Density-matrix bounds for HMgBeH as Mg–Be–H1 bends, (4e, 8o)

The model geometry is linear, with these bond lengths in Å: Mg–Be 2.50; Be–H1 1.35; Mg–H2 1.72. From there the angle Mg–Be–H1 is set to θ = 90°, 105°, 120°, 135°, 150°, 165° and 180°, the two arms turning rigidly. At each point H is the Coulomb Hamiltonian of 4 electrons in the 8 natural orbitals of a ¹A′ CASSCF/cc-pVDZ solution, with 7 inner orbitals (6 a′, 1 a″) kept full. This finite model is defined by its integrals in double precision, and its lower bounds say nothing about the continuum.

Orbitals at 165° (Cs labels; main atomic weights; outer means beyond the valence shells):
1 (a′): σ(Be–H1); H1 1s 71%, Be 2s 19%
2 (a′): σ(Mg–Be); Be 2s 40%, Mg 3s 30%
3 (a′): in-plane π(Mg–Be); Be 2p 54%, Mg 3p 22%, non-valence 22%
4 (a″): π(Mg–Be); Be 2p 57%, Mg 3p 22%, non-valence 21%
5 (a′): σ*(Mg–Be); Mg 3s 32%, Be 2s 24%, Mg 3p 12%, non-valence 14%
6 (a′): σ*(Be–H1); Be 2p 66%, H1 1s 20%
7 (a′), 8 (a″): outer

E(θ) is H's lowest singlet eigenvalue, in millihartree (mEh) from −215.355 hartree. The correlation energy will mean its depth below the restricted Hartree–Fock solution of H that is reached from Φ, the closed-shell determinant of these orbitals with most weight in that state. How do the lower bounds hold up along this path, and do MP2 or coupled cluster fall below them?

Energy bounds are rounded outwards (lower ones down, upper ones up), and MP2, CCSD and CCSD(T) energies towards E. The bounds' gaps, and the percentages that follow, come from the printed numbers.

⟨H⟩ is linear in the one- and two-electron density matrices (the moments), so its minimum under conditions that every state obeys is a lower bound, here certified in interval arithmetic. The minimizing moments are called the optimum. With annihilators a, occupations n = a†a and their total N, ⟨B†B⟩ ≥ 0 for any linear combination B of monomials aa (D), a†a† (Q) or a†a (G). For aaa (T1) or a†aa (T2), the three-electron terms cancel in ⟨B†B + BB†⟩ ≥ 0. The moments are spin-invariant, and obey the sum rules ⟨X(N − 4)⟩ = ⟨XS_z⟩ = 0 for X = 1 or a†a.

Full CI gives the trial state Ψ (¹A′), which is numerically exact, so the gaps below are the lower bounds' own slack.
θ | natural occupations | weight of Φ | correlation energy | E ≤
90° | 1.96 1.88 0.06 0.04 0.02 0.02 0.01 0.01 | 0.92 | 59.3 | −8.988
105° | 1.96 1.89 0.05 0.04 0.02 0.02 0.01 0.01 | 0.93 | 58.0 | −22.584
120° | 1.96 1.90 0.04 0.04 0.02 0.02 0.01 0.01 | 0.93 | 57.3 | −34.823
135° | 1.96 1.90 0.04 0.04 0.02 0.02 0.01 0.01 | 0.93 | 56.8 | −44.591
150° | 1.96 1.90 0.04 0.04 0.02 0.02 0.01 0.01 | 0.93 | 56.4 | −51.578
165° | 1.97 1.90 0.04 0.04 0.02 0.02 0.01 0.01 | 0.93 | 56.1 | −55.709
180° | 1.97 1.90 0.04 0.04 0.02 0.02 0.01 0.01 | 0.94 | 55.9 | −57.015

Lower bounds, with each gap as a share of the correlation energy:
θ | DQ | DQG | DQG+T1 | DQG+T1+T2
90° | −60.9 (88%) | −10.708 (2.9%) | −10.447 (2.5%) | −9.033 (0.076%)
105° | −72.8 (87%) | −24.201 (2.8%) | −23.926 (2.3%) | −22.623 (0.067%)
120° | −82.3 (83%) | −36.293 (2.6%) | −36.034 (2.1%) | −34.856 (0.058%)
135° | −89.3 (79%) | −45.918 (2.3%) | −45.684 (1.9%) | −44.619 (0.049%)
150° | −93.9 (75%) | −52.789 (2.1%) | −52.581 (1.8%) | −51.602 (0.043%)
165° | −96.4 (73%) | −56.846 (2.0%) | −56.660 (1.7%) | −55.731 (0.039%)
180° | −97.0 (72%) | −58.187 (2.1%) | −58.002 (1.8%) | −57.037 (0.039%)
mean seconds | 0.1 | 0.2 | 0.5 | 4.3

Next is the DQG optimum, uncertified. An eigenvalue is the least value of a condition's mean square over B with coefficients of norm 1 (– if above −10⁻⁵).
θ | DQG gap | largest difference from Ψ's occupations | T1 eigenvalue | T2 eigenvalue | gap closed by T1
90° | 1.720 | 0.0037 | −0.0042 | −0.010 | 15%
105° | 1.617 | 0.0033 | −0.0040 | −0.010 | 17%
120° | 1.470 | 0.0030 | −0.0039 | −0.0099 | 18%
135° | 1.327 | 0.0027 | −0.0037 | −0.0094 | 18%
150° | 1.211 | 0.0025 | −0.0036 | −0.0089 | 17%
165° | 1.137 | 0.0023 | −0.0035 | −0.0087 | 16%
180° | 1.172 | 0.0024 | −0.0033 | −0.0092 | 16%

At 90°, where the DQG gap is largest in mEh, Ψ has the leading weights |22000000⟩ 0.922, |20200000⟩ 0.031, |20020000⟩ 0.019 (digits are occupations of that point's natural orbitals, in order). The DQG optimum violates T2, for example on orbitals 1 [σ(Be–H1)], 2 [σ(Mg–Be)] and 6 [σ*(Be–H1)]. Take B₁ = a†₂↓a₆↑a₁↑ and B₂ = a†₁↓a₂↑a₁↑ (braces are anticommutators).
rounded mean of | Ψ | DQG
{B₁†, B₁} = n₁↑(1−n₂↓)n₆↑ + (1−n₁↑)n₂↓(1−n₆↑) = n₂↓ − n₁↑n₂↓ + n₁↑n₆↑ − n₂↓n₆↑ | 0.0088 | 0.0021
{B₂†, B₂} = n₁↑(1−n₁↓)n₂↑ + (1−n₁↑)n₁↓(1−n₂↑) | 0.0011 | 0.0003
{B₁†, B₂} = [n₁↑ + (1−n₁↑)]a†₁↓a†₆↑a₂↓a₂↑ = a†₁↓a†₆↑a₂↓a₂↑ | −0.0001 | 0.0025
In the last column the cross term's size exceeds the Cauchy–Schwarz limit √(0.0021×0.0003) = 0.0008. For B = B₁ − B₂, ⟨B†B + BB†⟩ = 0.0021 + 0.0003 − 2×0.0025 = −0.0026, against 0.0101 in Ψ. Alone, this 2×2 block gives E ≥ −10.695, closing 0.8% of the gap.

That optimum also violates T1, for example on orbitals 1 [σ(Be–H1)], 2 [σ(Mg–Be)], 3 [σ*(Mg–Be)], 4 [π(Mg–Be)] and 5 [σ*(Mg–Be)]. Take B₁ = a₅↓a₅↑a₄↑, B₂ = a₄↑a₃↓a₃↑, B₃ = a₄↑a₂↓a₂↑ and B₄ = a₄↑a₂↑a₁↓.
rounded mean of | Ψ | DQG
{B₁†, B₁} = n₄↑n₅↑n₅↓ + (1−n₄↑)(1−n₅↑)(1−n₅↓) = 1 − n₄↑ − n₅↑ − n₅↓ + n₄↑n₅↑ + n₄↑n₅↓ + n₅↑n₅↓ | 0.96887 | 0.96912
{B₂†, B₂} = n₃↑n₃↓n₄↑ + (1−n₃↑)(1−n₃↓)(1−n₄↑) | 0.94671 | 0.94633
{B₃†, B₃} = n₂↑n₂↓n₄↑ + (1−n₂↑)(1−n₂↓)(1−n₄↑) | 0.04101 | 0.03921
{B₄†, B₄} = n₁↓n₂↑n₄↑ + (1−n₁↓)(1−n₂↑)(1−n₄↑) | 0.00174 | 0.00784
{B₁†, B₂} = [n₄↑ + (1−n₄↑)]a†₅↑a†₅↓a₃↓a₃↑ = a†₅↑a†₅↓a₃↓a₃↑ | 0.01552 | 0.01605
{B₁†, B₃} = [n₄↑ + (1−n₄↑)]a†₅↑a†₅↓a₂↓a₂↑ = a†₅↑a†₅↓a₂↓a₂↑ | −0.08405 | −0.08703
{B₁†, B₄} = [n₄↑ + (1−n₄↑)]a†₅↑a†₅↓a₂↑a₁↓ = a†₅↑a†₅↓a₂↑a₁↓ | 0.00241 | 0.00304
{B₂†, B₃} = [n₄↑ + (1−n₄↑)]a†₃↑a†₃↓a₂↓a₂↑ = a†₃↑a†₃↓a₂↓a₂↑ | −0.17253 | −0.17217
{B₂†, B₄} = [n₄↑ + (1−n₄↑)]a†₃↑a†₃↓a₂↑a₁↓ = a†₃↑a†₃↓a₂↑a₁↓ | −0.00213 | −0.00173
{B₃†, B₄} = −[n₂↑n₄↑ − (1−n₂↑)(1−n₄↑)]a†₂↓a₁↓ = (1 − n₂↑ − n₄↑)a†₂↓a₁↓ | 0.00051 | 0.00282
For B = B₁ + 2B₂ + 11B₃ − 4B₄, the last column gives ⟨B†B + BB†⟩ = 0.96912 + 4×0.94633 + 121×0.03921 + 16×0.00784 + 4×0.01605 − 22×0.08703 − 8×0.00304 − 44×0.17217 + 16×0.00173 − 88×0.00282 = −0.04645, against 0.33734 in Ψ. Alone, this 4×4 block gains next to nothing.

At 165°, Ψ has the leading weights |22000000⟩ 0.935, |20200000⟩ 0.019, |20020000⟩ 0.019. The DQG optimum violates T2, for example on orbitals 1 [σ(Be–H1)], 2 [σ(Mg–Be)] and 6 [σ*(Be–H1)]. Take B₁ = a†₂↓a₆↑a₁↑ and B₂ = a†₁↓a₂↑a₁↑.
rounded mean of | Ψ | DQG
{B₁†, B₁} = n₁↑(1−n₂↓)n₆↑ + (1−n₁↑)n₂↓(1−n₆↑) = n₂↓ − n₁↑n₂↓ + n₁↑n₆↑ − n₂↓n₆↑ | 0.0108 | 0.0041
{B₂†, B₂} = n₁↑(1−n₁↓)n₂↑ + (1−n₁↑)n₁↓(1−n₂↑) | 0.0007 | 0.0003
{B₁†, B₂} = [n₁↑ + (1−n₁↑)]a†₁↓a†₆↑a₂↓a₂↑ = a†₁↓a†₆↑a₂↓a₂↑ | 0.0000 | 0.0023
In the last column the cross term's size exceeds the Cauchy–Schwarz limit √(0.0041×0.0003) = 0.0011. For B = B₁ − 2B₂, ⟨B†B + BB†⟩ = 0.0041 + 4×0.0003 − 4×0.0023 = −0.0039, against 0.0136 in Ψ. Alone, this 2×2 block gives E ≥ −56.839, closing 0.6% of the gap.

At 180°, Ψ has the leading weights |22000000⟩ 0.935, |20200000⟩ 0.019, |20020000⟩ 0.019. The DQG optimum violates T2, for example on orbitals 1 [σ(Be–H1)], 2 [σ(Mg–Be)] and 6 [σ*(Be–H1)]. Take B₁ = a†₂↓a₆↑a₁↑ and B₂ = a†₁↓a₂↑a₁↑.
rounded mean of | Ψ | DQG
{B₁†, B₁} = n₁↑(1−n₂↓)n₆↑ + (1−n₁↑)n₂↓(1−n₆↑) = n₂↓ − n₁↑n₂↓ + n₁↑n₆↑ − n₂↓n₆↑ | 0.0104 | 0.0029
{B₂†, B₂} = n₁↑(1−n₁↓)n₂↑ + (1−n₁↑)n₁↓(1−n₂↑) | 0.0006 | 0.0000
{B₁†, B₂} = [n₁↑ + (1−n₁↑)]a†₁↓a†₆↑a₂↓a₂↑ = a†₁↓a†₆↑a₂↓a₂↑ | 0.0000 | 0.0022
In the last column B₂ has a mean square of about zero, which by Cauchy–Schwarz leaves no room for such a cross term. For B = B₁ − B₂, ⟨B†B + BB†⟩ = 0.0029 + 0.0000 − 2×0.0022 = −0.0015, against 0.0110 in Ψ. Alone, this 2×2 block gives E ≥ −58.170, closing 1.5% of the gap.

MP2, CCSD (iterated from the CISD amplitudes) and CCSD(T) are floating-point values for the same H, on the restricted Hartree–Fock solution that Φ relaxes to.
θ | HOMO–LUMO gap (hartree) | MP2 | CCSD | CCSD(T)
90° | 0.38 | 12.5 | −8.837 | −8.924
105° | 0.41 | −1.9 | −22.455 | −22.529
120° | 0.43 | −14.4 | −34.709 | −34.775
135° | 0.44 | −24.3 | −44.489 | −44.548
150° | 0.45 | −31.4 | −51.484 | −51.538
165° | 0.45 | −35.6 | −55.620 | −55.673
180° | 0.45 | −37.0 | −56.923 | −56.979
All the values shown lie above the upper bounds, and so above E.

One point's lower bound and another's upper bound enclose E(90°) − E(180°), which the trial energies put at 48.027.
conditions | at least | at most | width over that
DQG | −10.708 − (−57.015) = 46.307 | −8.988 − (−58.187) = 49.199 | 6.0%
DQG+T1 | −10.447 − (−57.015) = 46.568 | −8.988 − (−58.002) = 49.014 | 5.1%
DQG+T1+T2 | −9.033 − (−57.015) = 47.982 | −8.988 − (−57.037) = 48.049 | 0.14%
DQG proves that 180° is the lowest of these points in this orbital space, whereas DQ cannot rule out 90°, 105°, 120°, 135°, 150° or 165°.